Two electrons on a ring with a barrier

Two electrons (ħ = m = 1) move in the continuum on a ring of circumference 8, with −4 ≤ x ≤ 4, in the potential v(x) = 2χ[−0.5, 0.5], where χ is 1 on its interval and 0 elsewhere. They have the softened Coulomb repulsion w(r) = 1/√(r² + 1) along the chord r = (8/π)|sin(πΔx/8)|. E is the lowest singlet without flux. What does a flux Φ of half a quantum do?

Bounds, including those on w and one-electron levels, are rounded outwards (lower ones down, upper ones up). Tabulated gaps come from the printed numbers.

The lowest one-electron levels are:
Φ | orbital | free wavenumber | energy to first order in v | certified at least
0 | 1 | 0 | 0 + 0.250 | 0.071
0 | 2, 3 | ±(1/4)π | 0.308 + 0.250 ± 0.225 | 0.327, 0.629
0 | 4, 5 | ±(1/2)π | 1.234 + 0.250 ± 0.159 | 1.305, 1.693
½ | 1, 2 | ±(1/8)π | 0.077 + 0.250 ± 0.244 | 0.081, 0.283
Dropping w gives E ≥ 2 × 0.071 = 0.142, and w ≥ w(8/π) ≥ 0.365 raises that to 0.507.

A preliminary trial state gives E ≤ 0.71. Bazley's inequality w ≥ P[P(w + c)⁻¹P]⁻¹P − c holds for any projection P and shift c > 0. If P keeps the orbital products with energy under the cutoff 0.71 + c, all others stay at or above 0.71, and a finite matrix gives the bound. For the orbitals (1,1) alone, ⟨w⟩ ≈ 0.628 would become 1/0.6247 − 1 ≈ 0.601 at c = 1. The cutoff 1.71 keeps eight singlets and gives 0.707. The final trial state's main configurations in the first eight orbitals have these uncertified weights.
orbitals | energy | in that matrix's lowest state | in the final trial state
(1,1) | 2 × 0.071 = 0.142 | 0.9001 | 0.8987
(2,2) | 2 × 0.327 = 0.654 | 0.0657 | 0.0665
(1,3) | 0.071 + 0.629 = 0.700 | 0.0295 | 0.0297
(3,3) | 2 × 0.629 = 1.258 | 0.0041 | 0.0042
(2,4) | 0.327 + 1.305 = 1.632 | 0.0006 | 0.0007
all others | – | under 0.0005 | 0.0002

Rayleigh–Ritz gives upper bounds, and gaps are relative to w's effect, 0.565.
c | cutoff | states | lower | upper | gap | time
1 | 1.71 | 8 | 0.70707 | 0.70780 | 0.13% | 30 ms
3 | 3.71 | 20 | 0.707366 | 0.707454 | 0.016% | 30 ms
10 | 10.71 | 55 | 0.707390 | 0.707405 | 0.0027% | 40 ms
At the fixed cutoff 3.71, c = 0.15 gives 0.707102, c = 1.5 gives 0.707314, c = 3 gives 0.707366 and c = 3.3 gives only the omitted states' 3.71 − 3.3 = 0.41. Altogether 0.707390 ≤ E ≤ 0.707405. Even without w, the enclosures of the orbital energies would leave a gap of 7.7×10⁻⁶.

The same method encloses the other states.
state | bound without w | main orbitals and weight | lower | upper | minus E
lowest triplet at Φ = 0 | 0.398 | (1,2), 99% | 0.829198 | 0.829212 | [0.121793, 0.121822]
lowest singlet at Φ = ½ | 0.162 | (1,1), 87% | 0.7396698 | 0.7396780 | [0.0322648, 0.0322880]
lowest triplet at Φ = ½ | 0.364 | (1,2), 99% | 0.796400 | 0.796419 | [0.088995, 0.089029]
The flux raises the ground state by between 0.0322648 and 0.0322880. The ground state is a singlet at both fluxes.

Other repulsions give:
w | ground state at Φ = 0 | at Φ = ½ | shift
0.1/√(r² + 1) | singlet [0.20460, 0.20462] | singlet [0.22739, 0.22740] | [0.02277, 0.02280]
0.25/√(r² + 1) | singlet [0.29536, 0.29538] | singlet [0.32030, 0.32032] | [0.02492, 0.02496]
0.5/√(r² + 1) | singlet [0.44016, 0.44018] | singlet [0.46831, 0.46833] | [0.02813, 0.02817]
1.5/√(r² + 1) | singlet [0.95114, 0.95117] | singlet [0.98467, 0.98469] | [0.03350, 0.03355]